Exactly solvable pieces for the spin-3/2 Heisenberg model on a partly bond-decorated square-kagome lattice, J = (1/3, 1)

Spins 3/2 sit on the infinite square-kagome lattice with an extra site on each bond of one kind. Its 2D cell has ten sites (A1, A2, B1 to B4, C1 to C4), and B3(0,−1) is B3 shifted by (0,−1) cells. Each cell's 16 bonds form two symmetry classes:
class 1, J₁ = 1/3: A1–B1, A1–B2, A1–B3(0,−1), A1–B4(0,−1), A2–B1(−1,0), A2–B2, A2–B3(−1,0), A2–B4 (original bonds, making a connected net)
class 2, J₂ = 1: B1–C1, B1–C2, B2–C2, B2–C4, B3–C1, B3–C3, B4–C3, B4–C4 (making octagons)
H = Σ J Sᵢ·Sⱼ counts each bond once, with ħ = 1. Bound the ground-state energy per site, e.

Decimal bounds are rounded outwards (lower ones down, upper ones up). Gaps and percentages come from the printed numbers.

Let cₖ be the mean of ⟨S·S⟩ over class k. The classes have 4/5 and 4/5 bonds per site, so e = (4/15)c₁ + (4/5)c₂. An operator inequality on a small piece, averaged over its symmetry copies, constrains c₁ and c₂ in any state. Minimizing e under such constraints gives a lower bound. A piece's sites are numbered as listed, and a sum of spins shares its letter with its quantum number.

Single bonds allow −15/4 ≤ c₁, c₂ ≤ 9/4, so e ≥ −4, with the optimum c = (−15/4, −15/4).

Stars.
(a) On the two-arm star {B1, C1, C2}, K = S₂+S₃ and T = S₁+K give S₁·K = (1/2)T(T+1) − (1/2)K(K+1) − 15/8, with minimum −6 at (K, T) = (3, 3/2) (next −9/2 at (2, 1/2), then −7/2 at (3, 5/2)). Its two bonds of class 2 give 2c₂ ≥ −6, which the last optimum's −15/2 violates.
(b) On the three-arm star {B1, A1, C1, C2}, K = S₂+S₃+S₄ and T = S₁+K give S₁·K = (1/2)T(T+1) − (1/2)K(K+1) − 15/8, with minimum −33/4 at (K, T) = (9/2, 3) (next −27/4 at (7/2, 2), then −21/4 at (5/2, 1)). Its bonds 1–2 (class 1) and 1–3, 1–4 (class 2) give c₁ + 2c₂ ≥ −33/4, which the last optimum's −45/4 violates.
By (a) and (b), e = (2/15)(2c₂) + (4/15)(c₁ + 2c₂) ≥ −4/5 − 11/5 = −3, now at c = (−9/4, −3).

Complete multipartite pieces.
(c) On the square {A1, C2, B1, B2} (opposite corners first), K = S₁+S₂, L = S₃+S₄ and T = K+L give K·L = (1/2)T(T+1) − (1/2)L(L+1) − (1/2)K(K+1), with minimum −12 at (K, L, T) = (3, 3, 0) (next −11 at (3, 3, 1)). Its bonds 1–3, 1–4 (class 1) and 2–3, 2–4 (class 2) give 2c₁ + 2c₂ ≥ −12, which the last optimum's −21/2 satisfies.
They gain nothing, as c = (−9/4, −3) still satisfies the one inequality kept for these pieces.

Trial states give upper bounds.
Put B1, B2, B3 and B4 down and A1, A2, C1, C2, C3 and C4 up in every cell. Then 8 of 8 and 8 of 8 bonds are antiparallel, so c = (−9/4, −9/4) and e ≤ −12/5 = −2.4.
On each antiparallel bond of class 2, with i up and j down, now apply exp(−2iθ SˣᵢSʸⱼ), and write s = sin θ, u = cos θ. These gates commute, and a partner of spin S shortens a site's mean spin by u^(2S). Summing 2S over a site's partners gives m = 0 (A1, A2) and 6 (B1, B2, B3, B4, C1, C2, C3, C4). With g = uᵐ⁻¹, a gated bond's ⟨S·S⟩ is multiplied by gᵢgⱼ + s(gᵢ + gⱼ), and any other's by u^(2S) for each partner that its ends don't share:
  c₁ = −(9/4)u⁶
  c₂ = −(9/4)u¹⁰ − (9/2)su⁵
At s = 0.15, c ≈ (−2.1015, −2.6457) and e ≤ −2.6769.

Each row keeps the pieces above it, except in the last column. Gaps run from the exact fractions above to the −2.6769 of the gated state, relative to its magnitude.
pieces added | inequalities kept for these pieces (the strongest for each left side) | e ≥ | gap | e ≥ from these and single bonds
single bonds | 4 | −4.0000 | 49% | −4.0000
stars | 5 | −3.0000 | 12% | −3.0000
complete multipartite pieces | 1 | −3.0000 | 12% | −3.6000
The last column also rests on:
  for complete multipartite pieces, e = (8/15)c₂ + (2/15)(2c₁ + 2c₂) ≥ −2 − 8/5 = −18/5
Of the inequalities kept in all rows together, three aren't printed above, as no bound in the table needs them.

So −3.0000 ≤ e ≤ −2.6769. The gated state leaves slack 0.7086 in (a) and 0.8571 in (b). Multiplied by 2/15 and 4/15, that is 29% and 71% of the gap of 0.3231. With e ≤ −2.6769, the inequalities above force c₁ ≤ −1.038; −3.000 ≤ c₂ ≤ −2.096.

Varying J₁ alone also uses:
  4c₁ ≥ −21/2, from equal weights on the four-arm star {A1, B1, B2, B3(0,−1), B4(0,−1)}
  2c₁ + 2c₂ ≥ −21/2, from equal weights on the four-arm star {B1, A1, C1, C2, A2(1,0)}
The bound is then a broken line:
J₁ | optimal c | e ≥
0 to 1 | (−9/4, −3) | −12/5 − (9/5)J₁
1 to 2 | (−21/8, −21/8) | −21/10 − (21/10)J₁